Freezing one spin at a time: a lower bound for a C₁₂H₁₂ dianion with one hexagon in the Hubbard model

The neutral parent is C₁₂H₁₂, with the SMILES C=CC(C=C)=Cc1ccccc1. Its 12 carbons, numbered in that order, have one π orbital each, and the 12 bonds are 1–2–3–4–5, 6–7–…–12, 3–6 and 7–12. The Hamiltonian is H = −Σ tᵢⱼhᵢⱼ + U Σ nᵢ↑nᵢ↓, where hᵢⱼ = Σσ (c†ᵢσ cⱼσ + h.c.) hops along a bond. The hopping tᵢⱼ is 1.1 on 1–2, 3–6 and 4–5, 0.9 on 2–3, 3–4 and 6–7, and 1 on the other bonds, with U = 6.

We bound E₀, the lowest energy of this finite lattice model with 14 π electrons, from below using only 12×12 matrices.

Bounds are rounded outwards (lower ones down, upper ones up), unless marked “about”. Gaps and percentages come from the printed numbers.

The Hückel levels are ±2.171, ±1.857, ±1.198, ±1.100, ±1 and ±0.501, so 14 free electrons close a shell below a gap of 0.499. Minimizing the one-body part and the interaction separately gives about −2.65. From above, the best determinant found, which breaks spin symmetry with |n↑ − n↓| up to 0.91, gives 6.311 and a Lanczos vector of spin 0 over 627,264 determinants gives E₀ ≤ 4.233, a correlation energy of 2.078.

Every multiplet has a state with seven electrons of each spin. Write H = H↑ + H↓, where H↑ has the up spins' one-body terms and half of the interaction. The down electrons don't move in H↑ (a Falicov–Kimball model), so its minimum is found by freezing them on seven atoms, raising those by 3, and filling the lowest seven levels. H↓ has the same minimum. There are 792 patterns, in 296 symmetry classes, and all were bounded in interval arithmetic in 0.03 s. These are the lowest eight and the highest two. A bond is cut if just one of its ends holds a frozen electron.

frozen on | equivalent patterns | bonds cut | moving electrons there | energy ≥
{2, 4, 7, 8, 9, 10, 11} | 2 | 7 | 2.43 | 1.5086
{2, 3, 4, 7, 9, 10, 11} | 1 | 8 | 2.42 | 1.5093
{2, 4, 7, 8, 9, 11, 12} | 1 | 7 | 2.43 | 1.5211
{1, 2, 3, 7, 9, 10, 11} | 2 | 7 | 2.39 | 1.5363
{2, 3, 4, 7, 8, 9, 11} | 2 | 8 | 2.43 | 1.5364
{2, 4, 7, 8, 9, 10, 12} | 2 | 7 | 2.43 | 1.5545
{1, 2, 3, 7, 8, 9, 11} | 4 | 7 | 2.39 | 1.5583
{1, 3, 7, 8, 9, 10, 11} | 4 | 7 | 2.40 | 1.5688
{1, 5, 6, 8, 9, 10, 12} | 2 | 8 | 2.56 | 2.4388
{1, 3, 5, 6, 8, 10, 12} | 1 | 11 | 2.58 | 2.4977

With {2, 4, 7, 8, 9, 10, 11} frozen, the filled levels are −1.449, −0.625, −0.360, −0.321, 0.735, 1.426 and 2.102, and the next is 3.360. Before rounding, the filled levels add up to the table's first energy, so E₀ ≥ 2×1.5086 = 3.0172. That closes 82% of the distance from −2.65 to the upper bound and leaves 59% of the correlation energy.

Nothing yet makes the frozen and the moving electrons share one density, as the two spins do at Sᶻ = 0 in any multiplet. Adding Σ wᵢ(nᵢ↑ − nᵢ↓) to H↑ and subtracting it from H↓ leaves H unchanged, and keeps the halves mirror images. A moving electron now pays wᵢ and a frozen one −wᵢ. The table gives mean densities per spin and atom for the pattern above, each rounded on its own, and tuned values of w, with w₁ = 0.

equivalent atoms | frozen | moving | trial state | w
1, 5 | 0 | 0.92 | 0.56 | 0
2, 4 | 1 | 0.14 | 0.57 | −0.07
3 | 0 | 0.89 | 0.65 | −0.1
6 | 0 | 0.95 | 0.61 | −0.01
7 | 1 | 0.34 | 0.61 | −0.11
8, 12 | 1/2 | 0.71 | 0.57 | −0.05
9, 11 | 1 | 0.39 | 0.57 | −0.07
10 | 1 | 0.52 | 0.60 | −0.06

lowest patterns now | bonds cut | filled levels' sum ≥ | Σw over the pattern | energy ≥
{1, 2, 3, 5, 6, 7, 10} | 6 | 1.3242 | −0.35 | 1.6742
{1, 3, 7, 8, 9, 10, 12} | 7 | 1.2347 | −0.44 | 1.6747
{1, 2, 3, 4, 5, 7, 10} | 6 | 1.2649 | −0.41 | 1.6749
{1, 3, 7, 8, 9, 11, 12} | 7 | 1.2278 | −0.45 | 1.6778
{1, 3, 8, 9, 10, 11, 12} | 6 | 1.2793 | −0.4 | 1.6793
{1, 3, 7, 8, 9, 10, 11} | 7 | 1.2226 | −0.46 | 1.6826

So E₀ ≥ 2×1.6742 = 3.3484, and the gap shrinks by 27%, to 43% of the correlation energy. For other U and electron numbers N the same steps give:

U | N | a lowest pattern at w = 0 | bonds cut | E₀ ≥ | with tuned w | E₀ ≤ (determinant)
−4 | 14 | {1, 3, 5, 6, 8, 10, 12} | 11 | −35.644 | −35.275 | −33.206
0.5 | 14 | {2, 4, 7, 8, 9, 11, 12} | 7 | −12.822 | −12.668 | −12.589
2 | 14 | {2, 4, 7, 8, 9, 10, 11} | 7 | −7.831 | −7.445 | −6.421
4 | 14 | {2, 4, 7, 8, 9, 10, 11} | 7 | −2.077 | −1.707 | 0.863
8 | 14 | {1, 2, 3, 7, 9, 10, 11} | 7 | 7.712 | 7.998 | 11.046
16 | 14 | {2, 3, 4, 6, 7, 8, 12} | 4 | 24.521 | 24.971 | 27.859
6 | 12 | {1, 3, 5, 7, 9, 11} | 12 | −6.381 | −6.381 | −3.902
6 | 16 | {3, 6, 7, 8, 9, 10, 11, 12} | 2 | 13.008 | 13.570 | 16.856